Barta's bound for the XXZ model on a 16-site fragment of the honeycomb lattice

For 16 spins 1/2, H = Σ (SᵢˣSⱼˣ + SᵢʸSⱼʸ + 0.5 SᵢᶻSⱼᶻ) over 16 bonds: 1–2, 2–3, 3–4, 4–5, 4–8, 5–9, 6–10, 7–8, 7–11, 8–12, 9–10, 9–13, 12–13, 13–14, 14–15, 15–16. Bound the lowest energy E with total Sᶻ = 0, and the step from E to the lowest energy with Sᶻ = 1.

Bounds are rounded outwards (lower ones down, upper ones up) unless marked “about”, and the stars' minima are rounded down. Errors and the step's range come from the printed bounds.

Rotating the sublattice {1,3,5,8,10,11,13,15} by π about z (Marshall) makes every exchange element −1/2, so E ≥ min Hψ/ψ for any ψ > 0 on the 12,870 configurations with 8 spins down. If a counts antiparallel bonds, ψ = 1 has Hψ/ψ = 2 − 0.75a. As a is at most 16 and averages 16×2×8×8/(16×15) = 128/15, −10 ≤ E ≤ −4.400.

Take ψ = tᵃ with t = 1.28. Exchanging an antiparallel bond's spins adds −½t^(the change in a) to the diagonal energy. The worst configuration at each a:
a | configurations | down spins of the worst | Hψ/ψ
16 | 2 | {1,3,5,8,10,11,13,15} | −2 − ½(4t⁻¹ + 2t⁻² + 8t⁻³ + 2t⁻⁴) ≥ −6.453
15 | 8 | {1,3,5,7,8,10,13,15} | −1.75 − ½(t + 4t⁻¹ + 3t⁻² + 6t⁻³ + t⁻⁴) ≥ −6.485
14 | 46 | {2,4,6,8,9,11,13,15} | −1.5 − ½(12t⁻¹ + 2t⁻²) ≥ −6.798
13 | 200 | {1,3,6,7,8,9,13,15} | −1.25 − ½(2t + 1 + 8t⁻¹ + 2t⁻²) ≥ −6.766
12 | 572 | {1,3,7,8,9,10,13,15} | −1 − ½(t³ + 2t + 1 + 6t⁻¹ + 2t⁻²) ≥ −6.783
11 | 1200 | {2,3,7,8,9,10,13,15} | −0.75 − ½(t³ + 4t + 1 + 4t⁻¹ + t⁻²) ≥ −6.727
10 | 1970 | {1,4,5,8,10,11,14,15} | −0.5 − ½(2t³ + 4t + 4t⁻¹) ≥ −6.720
9 | 2512 | {1,4,5,7,8,10,14,15} | −0.25 − ½(3t³ + 4t + 2t⁻¹) ≥ −6.737
8 | 2484 | {1,4…8,14,15} | −½(4t³ + 4t) ≥ −6.755
7 | 1928 | {2,3,7,9,10,11,13,14} | 0.25 − ½(4t³ + t² + 2t) ≥ −6.044
6 | 1194 | {1,2,5,7,9,11,13,14} | 0.5 − ½(4t³ + 2t²) ≥ −5.333
5 | 536 | {1,6,7,8,11,12,13,14} | 0.75 − ½(2t⁴ + t² + 2t) ≥ −4.034
4 | 196 | {1,2,7,8,11,12,13,14} | 1 − ½(2t⁴ + 2t²) ≥ −3.323
3 | 16 | {4…11} | 1.25 − ½(t⁴ + 2t³) ≥ −2.190
2 | 6 | {1…6,9,10} | 1.5 − ½(2t⁴) ≥ −1.185
So E ≥ −6.798. Raising t worsens the row a = 12, and lowering it a = 14. Numerically, those values of a hold 25% and 9.3% of the true state's weight.

For comparison, a star of d bonds with Sᶻ = m has its lowest level at −Δ/4 − ½√((d+1)²/4 + (Δ² − 1)m²) if |m| ≤ (d − 1)/2, where Δ = 0.5 is the zz coupling. Its polarized states, at Δd/4, lie higher. H is the sum of the stars of 1, 2 and 3 bonds around {1,3,5,8,10,11,13,15}, with the minima −0.125 − 2/4, −0.125 − ½√(1.5² − 0.75×0.5²) and −0.125 − 4/4, so E ≥ −2×0.625 − 4×0.844 − 2×1.125 = −6.876.

The eigenvector certifies −5.96451 ≤ E ≤ −5.96450. Barta's and Rayleigh's bounds, each optimized, with parameters counted after symmetry and errors relative to that upper end:
  tᵃ (1 parameter): −6.786 (14%) and −5.569 (6.6%)
  a factor per bond (8 parameters): −6.437 (7.9%) and −5.815 (2.5%)
  + pairs at distance 2 (18 parameters, 0.2 s): −6.323 (6.0%) and −5.912 (0.88%)
  + all pairs (56 parameters, 1 s): −6.097 (2.2%) and −5.954 (0.18%)
Rayleigh's best t is about 1.477, and at its unrounded value Barta's bound is about −9.4.

With 7 spins down, such functions give [−5.981, −5.8203]. So by them alone the step lies between −5.981 + 5.954 = −0.027 and −5.8203 + 6.097 = 0.2767, which doesn't even show its sign. That sector's eigenvector certifies [−5.82702, −5.82701], and the two eigenvectors narrow the difference to [0.13748, 0.1375].